Ising model on the Cairo pentagonal lattice, with J₁, J₂ and h

The infinite Cairo pentagonal lattice has sites (0,0), (4,4) of type A and (1,−3), (−3,−1), (3,1), (−1,3) of type B, repeated with periods (8,0) and (0,8), with metric R² = x² + y². Each site has a spin σ = ±1, and H = Σ J σᵢσⱼ − Σ h σᵢ, counting each pair once, with couplings labelled by symmetry class.

class | R² | example | pairs per site
1 | 8 | (5,−1) to (3,1), B–B | 1/3
2 | 10 | (0,0) to (3,1), A–B | 4/3

Bound the ground-state energy per site, E₀, for (J₁, J₂, h) = (5, −2, 1), (5, 1, 1), (2, −2, 1) and (10, 2, 11).

With spatial averages M = ⟨σ⟩ and C = ⟨σᵢσⱼ⟩, the energy per site is E = (1/3)J₁C₁ + (4/3)J₂C₂ − (1/3)hM_A − (2/3)hM_B. An inequality that holds in every state of a small cluster can be averaged over all the cluster's symmetry images. That makes it a linear constraint on these moments in any configuration, periodic or not. Below, a, b, c, … are the values on a cluster's sites, in order, and brackets give the classes of their pairs. Each step adds a constraint that the last optimum violates, and minimizes E again. The steps were picked from a wider search, with the final certificate known.

For (5, −2, 1), E = −(1/3)M_A − (2/3)M_B + (5/3)C₁ − (8/3)C₂. Term by term, E ≥ −16/3 at the moments (M_A, M_B, C₁, C₂) = (1, 1, −1, 1).
On the pair a (5,−1), b (3,1) [types BB; in class 1], L₁ = ⟨(1−a)(1−b)⟩ = 1 − 2M_B + C₁ ≥ 0. It was −2 at the last optimum; now linear programming gives E ≥ −14/3 at (1, 0, −1, 1).
On (0,0), (3,1) [types AB; in class 2], L₂ = ⟨(1−a)(1+b)⟩ = 1 − M_A + M_B − C₂ ≥ 0. It was −1; now E ≥ −13/3 at (0, 0, −1, 1).
On the 5-site cluster a (4,4), b (3,1), c (0,0), d (−1,3), e (1,5) [types ABABB; de in class 1; ab, bc, cd, ea in 2], one of a = b, b = c, c = d, d ≠ e, e = a must fail. Their failure rates obey 4(1 − C₂)/2 + (1 + C₁)/2 ≥ 1, or L₃ = 3 + C₁ − 4C₂ ≥ 0. It was −2; now E ≥ −19/6 at (1/2, 0, −1, 1/2).
The certificate is E + 19/6 = (1/2)L₁ + (1/3)L₂ + (7/12)L₃ + (7/12)(1 + C₁), in which no term is negative. From above, a search of periodic cells suggests σ = −1 only at (1,−3), (−3,−1), (0,0), (3,1), (−1,3), with periods (8,8), (8,−8) (12-site cell). Per cell 4 of 4 and 4 of 16 pairs are antiparallel, which matches the optimum, so E₀ = −19/6.
Relative to the ordering energy (a uniformly random configuration’s energy minus this one’s), 19/6, the gap went 68%, 47%, 37%, 0, and dropping one constraint reopens it to 26% (L₁), 5.3% (L₂) or 37% (L₃). For general couplings the multipliers are h/2 on L₁, h/3 on L₂, (−4J₂ − h)/12 on L₃ and (4J₁ + 4J₂ − 5h)/12 on (1 + C₁). Varying h alone, the proof holds for 0 ≤ h ≤ 12/5. Above 12/5 the structure is beaten by σ = +1 everywhere, with moments (1, 1, 1, 1).

For (5, 1, 1), E = −(1/3)M_A − (2/3)M_B + (5/3)C₁ + (4/3)C₂. With L₁ to L₃, E ≥ −10/3 at (1, 0, −1, −1).
On the sites of L₂, L₄ = ⟨(1−a)(1−b)⟩ = 1 − M_A − M_B + C₂ ≥ 0. It was −1; now E ≥ −3 at (0, 0, −1, −1).
On a (0,0), b (−1,3), c (1,5), d (4,4), e (3,1) [types ABBAB; bc in 1; ab, cd, de, ea in 2], one of a ≠ b, b ≠ c, c ≠ d, d ≠ e, e ≠ a must fail. Their failure rates obey 4(1 + C₂)/2 + (1 + C₁)/2 ≥ 1, or L₅ = 3 + C₁ + 4C₂ ≥ 0. It was −2; now E ≥ −5/2 at (1/2, 0, −1, −1/2).
The certificate is E + 5/2 = (1/6)L₁ + (1/3)L₄ + (1/4)L₅ + (5/4)(1 + C₁). Take σ = −1 only at (1,−3), (5,−1), (−5,1), (−1,3), (4,4), with periods (8,8), (8,−8) (12-site cell). Per cell 4 of 4 and 12 of 16 pairs are antiparallel, which matches the optimum, so E₀ = −5/2.
Relative to the ordering energy, 5/2, the gap went 33%, 20%, 0, and dropping one constraint reopens it to 13% (L₁), 6.7% (L₄) or 20% (L₅). The simpler choice of σ = −1 only where y ≡ 3 mod 4 (6-site cell) has moments (1, 0, −1, 0), so the certificate's nonzero term is L₅ = 2, and it lies (1/4)·2 = 1/2 above the lower bound.

For (2, −2, 1), E = −(1/3)M_A − (2/3)M_B + (2/3)C₁ − (8/3)C₂. With L₁ to L₅, E ≥ −3 at (1, 1, 1, 1).
The certificate is E + 3 = (1/3)L₁ + (1/3)L₃ + (1/3)(1 − M_A) + (4/3)(1 − C₂). Take σ = +1 everywhere. Per cell 0 of 2 and 0 of 8 pairs are antiparallel, which matches the optimum, so E₀ = −3.
Relative to the ordering energy, 3, dropping one constraint reopens the gap to 11% (L₃). Dropping just L₁ costs nothing. As M_B = 1 − (1/2)L₁ + (1/2)L₃ − 2(1 − C₂), and M_B ≤ 1 always, any configuration within ε of E₀ has 1 − (3/2)ε ≤ M_B ≤ 1.

For (10, 2, 11), E = −(11/3)M_A − (22/3)M_B + (10/3)C₁ + (8/3)C₂. With L₁ to L₅, E ≥ −7 at (1, 0, −1, 0).
The certificate is E + 7 = (7/3)L₁ + (8/3)L₄ + (1 − M_A) + (1 + C₁). Take σ = −1 only where y ≡ 3 mod 4 (6-site cell). Per cell 2 of 2 and 4 of 8 pairs are antiparallel, which matches the optimum, so E₀ = −7.
Relative to the ordering energy, 7, dropping one constraint reopens the gap to 60% (L₁) or 48% (L₄). For general couplings the multipliers are (h − 2J₂)/3 on L₁, 4J₂/3 on L₄, (h − 4J₂)/3 on (1 − M_A) and (J₁ + 2J₂ − h)/3 on (1 + C₁). Varying h alone, the proof holds for 8 ≤ h ≤ 14. Below 8 the structure is beaten by σ = −1 only at (1,−3), (5,−1), (−5,1), (−1,3), (4,4), with periods (8,8), (8,−8) (12-site cell), with moments (1/2, 0, −1, −1/2). Above 14 it is beaten by σ = +1 everywhere, with moments (1, 1, 1, 1).

The searches whose results were kept took 0.3 s.